Quantum Max Cut on a graph with 11 vertices and 22 edges

On 11 qubits, hᵢⱼ = (1 − SWAPᵢⱼ)/2 projects on a singlet. Bound the top eigenvalue λ of Σ hᵢⱼ over the 22 edges 1–2, 1–5, 1–11, 2–3, 2–5, 2–10, 3–4, 3–10, 4–5, 4–6, 4–7, 5–6, 5–7, 6–7, 6–9, 7–8, 8–9, 8–10, 8–11, 9–10, 9–11, 10–11.

Bounds are rounded outwards (lower ones down, upper ones up). Percentages come from the printed bounds, and the share of λ that the matching achieves is rounded down.

Any state's score bounds λ from below. A maximum cut, {1,3,5,7,9,10} | {2,4,6,8,11}, misses 1–5, 3–10, 4–6, 5–7, 8–11, 9–10, and scores 16/2 as a product state. Singlets on the matching 1–11, 2–10, 3–4, 6–9, 7–8 leave 1/4 on the other edges, and score 5 + 17/4 = 9.25.

From above, a star of d edges has Σh ≤ (d+1)/2, so the positive parts of 2⟨h⟩ − 1 form a fractional matching. Its dual, yᵢ + yⱼ ≥ 1 with y = 1/2 on every vertex, gives λ ≤ (22 + 5.5)/2 = 13.75.

Squares of Hermitian operators are nonnegative, and expand by h² = h and {hᵢⱼ, hᵢₖ} = (hᵢⱼ + hᵢₖ − hⱼₖ)/2. Images are under the 4 symmetries generated by (6 7)(8 9) and (1 3)(4 11)(5 10)(6 8)(7 9).
  (7 − 2(h₄,₆ + h₆,₇) − 4(h₅,₆ + h₆,₉))² = 49 − 14(h₄,₆ + h₆,₇) − 24(h₅,₆ + h₆,₉) − 4(h₄,₅ + h₄,₉ + h₅,₇ + h₇,₉) − 2h₄,₇ − 8h₅,₉, weight 5, 4 images
  (9 − 5h₁,₁₁ − 3(h₈,₁₁ + h₉,₁₁) − 4h₁₀,₁₁)² = 81 − 40h₁,₁₁ − 27(h₈,₁₁ + h₉,₁₁) − 34h₁₀,₁₁ − 7.5(h₁,₈ + h₁,₉) − 10h₁,₁₀ − 4.5h₈,₉ − 6(h₈,₁₀ + h₉,₁₀), weight 6, 2 images
  (3 − 2(h₁,₂ + h₁,₅ + h₂,₅))² = 9 − 6(h₁,₂ + h₁,₅ + h₂,₅), weight 40, 2 images
  (3 − 2(h₅,₆ + h₅,₇ + h₆,₇))² = 9 − 6(h₅,₆ + h₅,₇ + h₆,₇), weight 11, 2 images
The weighted sum is ≥ 0, with constant 4×5×49 + 2×6×81 + 2×40×9 + 2×11×9 = 2870. Dropping non-edges, each coefficient of −h should reach 242:
  1–2, 2–3: 40×6 = 240, short by 2 each
  1–5, 3–10: 40×6 = 240, short by 2 each
  1–11, 3–4: 6×40 = 240, short by 2 each
  2–5, 2–10: 40×6 = 240, short by 2 each
  4–5, 10–11: 2×5×4 + 6×34 = 244
  4–6, 4–7, 8–11, 9–11: 5×14 + 5×2 + 6×27 = 242
  5–6, 5–7, 8–10, 9–10: 5×24 + 5×4 + 6×6 + 11×6 = 242
  6–7, 8–9: 2×5×14 + 6×4.5 + 11×6 = 233, short by 9 each
  6–9, 7–8: 2×5×24 = 240, short by 2 each
Since h ≤ 1, λ ≤ (2870 + 38)/242 < 12.0166.

Diagonalization certifies 10.71692 ≤ λ ≤ 10.71693. Measured from the lower end, the stars are 28% off and these squares 12%. At level k of a hierarchy, a semidefinite program finds the best sum of squares of degree-k polynomials in Paulis or swaps:
  Pauli level 1 (22 moments): λ ≤ 13.7501, 28% off
  swap level 1 (322 moments, 0.1 s): λ ≤ 11.1904, 4.4% off
  Pauli level 2 (322 moments, 0.3 s): λ ≤ 10.9980, 2.6% off
  swap level 1 plus products of two edges (1732 moments, 7 s): λ ≤ 10.71703, 0.0010% off

Uncertified ⟨h⟩ at swap level 1 (in brackets, the top eigenstate), for one edge of each symmetry class: 0.51 (0.54) on 1–2, 0.42 (0.22) on 1–5, 0.79 (0.78) on 1–11, 0.55 (0.58) on 2–5, 0.49 (0.67) on 4–5, 0.37 (0.29) on 4–6, 0.44 (0.27) on 5–6, 0.48 (0.67) on 6–7, 0.75 (0.79) on 6–9. The relaxation puts 17.869 on the 55 pairs within {1…11}, where a total spin ≥ 1/2 allows (11 − 1)(11 + 3)/8 = 17.5. That constraint alone gives 11.0195, closing 36% of the gap.

Total spin 11/2 scores 0. For each lower total spin S, the top eigenvalue, and its bound from swap level 1 with ⟨hS²⟩ = S(S+1)⟨h⟩ imposed:
  S = 9/2, irrep [10,1], dimension 11 − 1 = 10: x/2 ≈ 3.215, where x⁴ − 18x³ + 116x² − 312x + 286 = 0; bound 3.425
  S = 7/2, irrep [9,2], dimension 55 − 11 = 44: 6.209; bound 6.401
  S = 5/2, irrep [8,3], dimension 165 − 55 = 110: 8.264; bound 8.601
  S = 3/2, irrep [7,4], dimension 330 − 165 = 165: 9.668; bound 10.127
  S = 1/2, irrep [6,5], dimension 462 − 330 = 132: 10.717; bound 11.020
Only S = 1/2 has a bound reaching λ.

By the printed squares alone, the matching achieves 9.25/12.0166 ≥ 76.9% of λ.